55 particles with the Yukawa repulsion exp(−2r)/r in a periodic 2D cell

55 identical classical particles lie in a periodic cell of area 55, which is a 60° rhombus. They and their images interact by v(r) = exp(−2r)/r. Enclose e₀, the least value of the energy per particle e.

Bounds, including those on the frustration, are rounded outwards (lower ones down, upper ones up). Gaps come from the printed bounds.

The edges are 7.969, 7.969, and the wave exp(2πik·x) with indices (n₁ n₂) has k² = q/47.631, where q = n₁² + n₂² − n₁n₂. Take Ewald's split v = s + w with s = ∫ exp(−τr²) exp(−1/τ) dτ/√(πτ) over τ > π, and let a hat denote the Fourier transform. Then e = b + ½ Σ s(r) + ½ Σ m ŵ(k). The first sum is over a particle's partners and images, averaged over particles, and the second over k ≠ 0, with m = |Σ exp(2πik·x)|²/3025. The constant is b = [ŵ(0) − w(0)]/2 = 0.36505. Both sums are nonnegative, so e₀ ≥ 0.3650.

A Bravais lattice fits if its reciprocal basis has integer indices with determinant ±55. The best found are:
basis | q | first three r (partners) | ½ Σ s | ½ Σ m ŵ | e, at most
(3 8) (8 3) | 49, 49 | 1.014 (4), 1.255 (2), 1.594 (2) | 0.0178243 | 0.0154359 | 0.39832
(1 7) (8 1) | 43, 57 | 0.95 (2), 1.094 (2), 1.238 (2) | 0.01959 | 0.01684 | 0.40148
(7 2) (4 9) | 39, 61 | 0.905 (2), 1.132 (2), 1.288 (2) | 0.0240 | 0.0203 | 0.4094
(4 −3) (9 7) | 37, 67 | 0.881 (2), 1.186 (2), 1.255 (2) | 0.027038 | 0.022714 | 0.4149
The best of 304 numerical descents is lower by 0.00212. A particle's nearest partners average 0.44 at 0.97–0.99, 4.73 at 1.01–1.11, 0.15 at 1.14–1.15, 0.11 at 1.17, 0.15 at 1.19–1.20 and 0.15 at 1.22–1.23, and its verified energy gives e₀ ≤ 0.39620.

Following Delsarte and Yudin, move a function g(x) = Σ g_k cos(2πk·x)/55 from the first sum to the second. Both stay nonnegative if g lies below s summed over images and g_k ≥ −ŵ(k), and the bound rises by [g₀ − g(0)]/2. Linear programs find g, and Taylor bounds on boxes prove the inequality. Gaps are relative to the 0.0312 between b and the upper bound. Unused waves have g_k = 0, so their ½ Σ m ŵ is dropped, which is listed for the best trial on the same scale. The relaxed (dual) optimum can give an unused wave an impossible m ≤ −0.002, and the first with k² < 5.5 is named.
q up to | waves | lower bound | gap | dropped | violated | seconds
16 | 60 | 0.3682 | 90% | 46% | m(5 3) = −0.22 | 0.2
31 | 120 | 0.3776 | 60% | 45% | m(6 6) = −0.26 | 0.3
52 | 198 | 0.3807 | 50% | 25% | m(9 6) = −0.021 | 0.5
103 | 378 | 0.39344 | 8.8% | under 0.1% | m(12 6) = −0.027 | 0.3
157 | 582 | 0.39375 | 7.9% | under 0.1% | m(14 11) = −0.011 | 1.1
237 | 858 | 0.39377 | 7.8% | under 0.1% | m(16 15) = −0.067 | 0.8
So 0.39377 ≤ e₀ ≤ 0.39620.

Some waves of the best certificate, with m averaged over those related by symmetry (uncertified; 0 means zero within the solvers' tolerance):
indices | number | q | k | ŵ | ŵ + g_k | m, relaxed | m, trial
(1 1) | 6 | 1 | 0.145 | 1.09 | 1.13 | 0 | 2×10⁻⁵
(2 1) | 6 | 3 | 0.251 | 0.764 | 0.792 | 0 | 2×10⁻⁵
(2 2) | 6 | 4 | 0.290 | 0.652 | 0.676 | 0 | 2×10⁻⁵
(6 5) | 12 | 31 | 0.807 | 0.0343 | 0.0201 | 0 | 0.00096
(6 6) | 6 | 36 | 0.869 | 0.0219 | 0.00896 | 0 | 0.0054
(7 4) | 12 | 37 | 0.881 | 0.0201 | 0.00813 | 0 | 0.00059
(7 5) | 12 | 39 | 0.905 | 0.0169 | 0.00554 | 0 | 0.0043
(7 6) | 12 | 43 | 0.950 | 0.0120 | 0.0022 | 0 | 0.025
(8 4) | 6 | 48 | 1.004 | 0.00788 | 0.00050 | 0 | 0.00080
(7 7) | 6 | 49 | 1.014 | 0.00725 | 0.00014 | 0 | 0.075
(8 5) | 12 | 49 | 1.014 | 0.00725 | 0.00034 | 0 | 0.0049
(8 6) | 12 | 52 | 1.045 | 0.00566 | 0 | 0.20 | 0.050
(8 7) | 12 | 57 | 1.094 | 0.00377 | 0 | 0.28 | 0.33
(9 5) | 12 | 61 | 1.132 | 0.00273 | 0 | 0.025 | 0.0015
(9 6) | 12 | 63 | 1.150 | 0.00233 | 0.00022 | 0 | 0.0080
(8 8) | 6 | 64 | 1.159 | 0.00215 | 0.00057 | 0 | 0.020
(9 7) | 12 | 67 | 1.186 | 0.00170 | 0.00064 | 0 | 0.0071
(9 8) | 12 | 73 | 1.238 | 0.00106 | 0.0012 | 0 | 0.0092
(10 5) | 6 | 75 | 1.255 | 0.000907 | 0.00073 | 0 | 0.00079
(10 6) | 12 | 76 | 1.263 | 0.000840 | 0.00087 | 0 | 0.0022
Over all waves, and from unrounded values, the trial's ½ Σ (ŵ + g_k) m is 59% of the gap, with 13% from (7 6), and its pairs' s − g is the rest.

The infinite triangular crystal has e = 0.393543. This cell provably frustrates it, by between 0.00022 and 0.0027 per particle.